Contact forces on a line: energy bounds for AABBC with masses 4 : 1 : 6

Particles on a continuous line, at zero total momentum, have H = Σpᵢ²/2mᵢ − Σgᵢⱼ δ(xᵢ − xⱼ), with ħ = 1, masses m_A = 4, m_B = 1 and m_C = 6, and couplings g_AA = 2, g_AB = 2, g_AC = 4, g_BB = 0 and g_BC = 1. Like particles are bosons. Bound the bottom E of the spectrum of AABBC, and test its stability.

Bounds given as decimals are rounded outwards (lower ones down, upper ones up), and decimal values of ε down. Percentages come from the printed numbers.

Pairs. If the kinetic energy is shared out as Σaᵢⱼpᵢⱼ², with pᵢⱼ conjugate to xᵢ − xⱼ, each attractive pair contributes at least −g²/4a. With μ the reduced mass, the naive a = 1/(8μ) drops the pairs' overall motion, and Hall and Post's a = (mᵢ + mⱼ)/(2μΣm) does not. Their optimized version also mixes spectators' momenta into each pᵢⱼ (particles are numbered alphabetically). Percentages are gaps to the best upper bound, relative to its size.
The attractive pairs AA, AB, AC and BC get a = (1/16, 5/32, 5/96, 7/48) and E ≥ −16 + 4 × (−32/5) + 2 × (−384/5) + 2 × (−12/7) = −6952/35 (177%), or a = (1/8, 25/128, 25/192, 49/192) and E ≥ −8 + 4 × (−128/25) + 2 × (−768/25) + 2 × (−48/49) ≥ −91.88 (28%). With p₁₂ = (p₁ − p₂)/2, p₁₃ = (p₁ − p₃)/2 + (21/50)p₂ + (5/12)p₄ + (43/100)p₅, p₁₅ = (p₁ − p₅)/2 − (1/6)p₂ − (1/12)(p₃ + p₄) and p₃₅ = (p₃ − p₅)/2 − (22/49)(p₁ + p₂) − (64/147)p₄, the shares can be a = (0.099599, 0.23567, 0.16241, 0.11861), rounded down, and E ≥ −80.49 (12%).

Orderings. Cut space into the orderings of the particles, and split each contact's g into shares y and y′ for the two orderings that meet there. In one ordering, give the particles numbers u that step up by y from left to right. Completing the squares |∂ᵢΨ + 2mᵢuᵢΨ|², with Σmu shifted to 0, absorbs those shares and leaves the energy ε = −2[Σmu² − (Σmu)²/Σm], so E ≥ min ε. One choice is y = g/2. Another is Barta's, 2mᵢuᵢ = −∂ᵢ ln ψ for ψ = exp(−Σκᵢⱼ|xᵢ − xⱼ|) with κ = μg, and then ε is ψ's local energy. Mirror images are counted together.
Here κ = 4 (AA), 8/5 (AB), 48/5 (AC), 0 (BB) and 6/7 (BC).
ordering | ε for y = g/2 | 2mu from ψ | its ε
AABBC | −263/8 | −84/5, −44/5, 82/35, 82/35, 732/35 | −86.90
AABCB | −37 | −84/5, −44/5, 82/35, 96/5, 142/35 | −86.66
AACBB | −479/8 | −84/5, −44/5, 612/35, 142/35, 142/35 | −86.90
ABABC | −503/8 | −84/5, −6/7, −28/5, 82/35, 732/35 | −78.77
ABACB | −2903/32 | −84/5, −6/7, −28/5, 96/5, 142/35 | −78.52
ABBAC | −167/2 | −84/5, −6/7, −6/7, −12/5, 732/35 | −73.19
ABBCA | −407/8 | −84/5, −6/7, −6/7, 12/7, 84/5 | −71.54
ABCAB | −2111/32 | −84/5, −6/7, 0, 68/5, 142/35 | −67.00
ABCBA | −37 | −84/5, −6/7, 0, 6/7, 84/5 | −71.30
ACABB | −191/2 | −84/5, −12/7, 52/5, 142/35, 142/35 | −65.51
ACBAB | −503/8 | −84/5, −12/7, 6/7, 68/5, 142/35 | −67.25
BAABC | −43 | −142/35, −68/5, −28/5, 82/35, 732/35 | −74.47
BAACB | −2159/32 | −142/35, −68/5, −28/5, 96/5, 142/35 | −74.23
BABAC | −100 | −142/35, −68/5, −6/7, −12/5, 732/35 | −68.89
BACAB | −100 | −142/35, −68/5, 0, 68/5, 142/35 | −62.71
BBAAC | −70 | −142/35, −142/35, −52/5, −12/5, 732/35 | −67.16
Halving is limited by BABAC, where u = (0, 1, 2, 3, 5) and E ≥ −2[194 − 48²/16] = −100 (39%). Barta's choice is limited by AABBC, and gives E ≥ −86.90 (21%).

Best shares. Maximizing min ε, with y + y′ ≥ g at each contact, is a convex problem, whose solution is rounded here. The last column compares its multipliers with the orderings' probabilities in the best one-term trial state, each rounded so that they add up to 1.
ordering | y | ε | probability
AABBC | 1, 1.977, 0, 0.554 | −71.86 | 0.008 / 0.007
AABCB | 1, 1.974, 0.419, 0.446 | −71.87 | 0.040 / 0.035
AACBB | 1, 2.246, 0.581, 0 | −71.89 | 0.112 / 0.098
ABABC | 1.438, 0.023, 1.688, 0.542 | −71.87 | 0.010 / 0.010
ABACB | 1.432, 0.026, 2.093, 0.458 | −71.90 | 0.053 / 0.049
ABBAC | 1.504, 0, 0.312, 1.981 | −71.87 | 0.012 / 0.012
ABBCA | 1.607, 0, 0.582, 2.019 | −71.88 | 0.015 / 0.015
ABCAB | 1.576, 0.448, 1.907, 0.308 | −71.87 | 0.062 / 0.062
ABCBA | 1.692, 0.418, 0.418, 1.692 | −71.94 | 0.008 / 0.008
ACABB | 1.855, 1.754, 0.592, 0 | −71.86 | 0.128 / 0.130
ACBAB | 1.953, 0.552, 1.408, 0.393 | −71.86 | 0.057 / 0.059
BAABC | 0.562, 1, 1.812, 0.527 | −71.88 | 0.038 / 0.039
BAACB | 0.568, 1, 2.197, 0.473 | −71.88 | 0.194 / 0.197
BABAC | 0.496, 1.249, 0.188, 2.047 | −71.92 | 0.046 / 0.048
BACAB | 0.424, 1.803, 1.803, 0.424 | −71.86 | 0.117 / 0.126
BBAAC | 0, 0.751, 1, 2.145 | −71.88 | 0.100 / 0.105
So E ≥ −71.94, and with six decimals in y, E ≥ −71.88 (0.21%, 0.1 s).

Upper bounds. The state exp(−Σ c × gap between neighbours) is continuous if each rate c depends only on the two groups that the gap separates, and an ordering then has weight Π1/c, as does its mirror image.
Barta's ψ has c = 84/5 (A|ABBC), 142/35 (B|AABC), 732/35 (C|AABB), 128/5 (AA|BBC), 618/35 (AB|ABC), 648/35 (AC|ABB), 284/35 (BB|AAC) and 814/35 (BC|AAB), and the weighted mean of its unrounded ε gives E ≤ −71.57. Rates (17, 4.2, 21, 25, 18, 19, 8.2, 23) give −71.67, and a sum of six such terms gives −71.73 (9.8 s).

Result. The same method bounds the fragments, whose energies are the break-up thresholds. For the whole cluster, −71.88 ≤ E ≤ −71.73. The thresholds obey E(AABC) ≥ −62.49, E(AAC) + E(BB) ≥ −53.16, E(ABBC) ≥ −26.52 and E(ABC) + E(AB) ≥ −24.45, and the rest are no lower than the last, so AABBC is stable by at least 9.2.